How strongly can an electron–hole liquid bind?

Electrons of charge −1 and principal masses 1, 1 and 20 neutralize holes of charge 1 and mass 50, in three dimensions, with Coulomb forces, in Hartree units. Both are fermions, whose numbers of flavours (spins and valleys, electrons first) are (4, 2), (8, 4), (12, 2), (12, 4) or (12, 8). We bound e, the least energy per hole over all numbers of particles.

The ratios of lower to upper bounds come from the printed numbers, and are rounded up.

Freeze one species, and let the other, with ν flavours and density ρ, move among them. By the Lieb–Thirring inequality its kinetic energy is at least K∫ρ^(5/3), with K = 0.3(6π²/(1.456ν))^(2/3)/m, where the geometric mean mass m is 2.715 for electrons and 50 for holes. Each step is rounded to the safe side.

Baxter's inequality bounds the whole Coulomb energy by −pΣ1/Dᵢ, Dᵢ being a moving particle's distance to the nearest frozen one, and p = 3. Add and subtract μ for each moving particle. Minimizing over ρ, the well (p/r − μ)₊ around each frozen particle costs at most w/√μ, with w = (π²/2)(0.6/K)^(3/2)p³. So e ≥ −μ − w/√μ.

Flavours | (4, 2) | (8, 4) | (12, 2) | (12, 4) | (12, 8)
electrons move: K | 0.5186 | 0.3267 | 0.2493 | 0.2493 | 0.2493
w | 165.9 | 331.7 | 497.5 | 497.5 | 497.5
best μ | 19.0 | 30.2 | 39.6 | 39.6 | 39.6
e ≥ | −57.1 | −90.6 | −119 | −119 | −119
holes move: K | 0.04470 | 0.02816 | 0.04470 | 0.02816 | 0.01773
w | 6553 | 13105 | 6553 | 13105 | 26230
best μ | 221 | 350 | 221 | 350 | 556
e ≥ | −662 | −1051 | −662 | −1051 | −1669

Thomas–Fermi theory keeps the screening. By Teller's theorem its molecules lie above their separate atoms. For an atom of charge z, any screened potential zχ(br)/r with χ(0) = 1 gives E ≥ −1.6π(0.6/K)^(3/2)z^(5/2)I/√b − z²bJ/2, with I = ∫χ^(5/2)dy/√y and J = ∫χ′²dy. The best b turns that into −cz^(7/3)/K.

χ(y) | I, a Beta function | J | c ≤
(1 − y)³, cut at 1 | B(1/2, 17/2) = 0.6169 | 9/5 | 2.329
(1 − y)⁶, cut at 1 | B(1/2, 16) = 0.4466 | 36/11 | 2.291
(1 + y)^(−11/2) | B(1/2, 53/4) = 0.4915 | 121/48 | 2.239
(1 + y)^(−6) | B(1/2, 29/2) = 0.4695 | 36/13 | 2.241

By the Lieb–Oxford inequality, exchange and correlation gain at most 1.64∫ρ^(4/3). A share x of the kinetic energy caps that at 1.64²/(4xK) for each moving particle. So e ≥ −a/(1 − x) − s/x, which at best is −(√a + √s)², with the atoms' a = 2.239/K and s = 0.6724/K. Finally, split H = (T₁ + θV) + (T₂ + (1 − θ)V) to use both kinetic energies. Bounds −A and −B go with the coupling's square, so e ≥ −θ²A − (1 − θ)²B, or −AB/(A + B) at best.

Flavours | (4, 2) | (8, 4) | (12, 2) | (12, 4) | (12, 8)
electrons move: a | 4.318 | 6.854 | 8.982 | 8.982 | 8.982
s | 1.297 | 2.059 | 2.698 | 2.698 | 2.698
e ≥ | −10.4 | −16.5 | −21.6 | −21.6 | −21.6
holes move: a | 50.09 | 79.51 | 50.09 | 79.51 | 126.3
s | 15.05 | 23.88 | 15.05 | 23.88 | 37.93
e ≥ | −121 | −191 | −121 | −191 | −303
electrons' θ, by Teller | 0.92 | 0.92 | 0.85 | 0.90 | 0.93
e ≥, both, by Baxter | −52.6 | −83.5 | −101 | −107 | −112
e ≥, both, by Teller | −9.58 | −15.2 | −18.4 | −19.5 | −20.2

From above, distant excitons with a spherical 1s orbital and the direction-averaged reduced mass 300/211 give e ≤ −0.7109. Fermi seas at hole density n give tn^(2/3) − un^(1/3), or −u²/(4t) at best.

Flavours | (4, 2) | (8, 4) | (12, 2) | (12, 4) | (12, 8)
t, kinetic | 0.7238 | 0.4560 | 0.3778 | 0.3566 | 0.3432
u, exchange | 1.229 | 0.9759 | 1.079 | 0.9266 | 0.8057
e ≤, seas | −0.521 | −0.522 | −0.770 | −0.601 | −0.472
best lower/best upper | 13.5 | 21.4 | 23.9 | 27.5 | 28.5

So the matter is stable, and its binding is known to within a factor that runs from 13.5 to 28.5.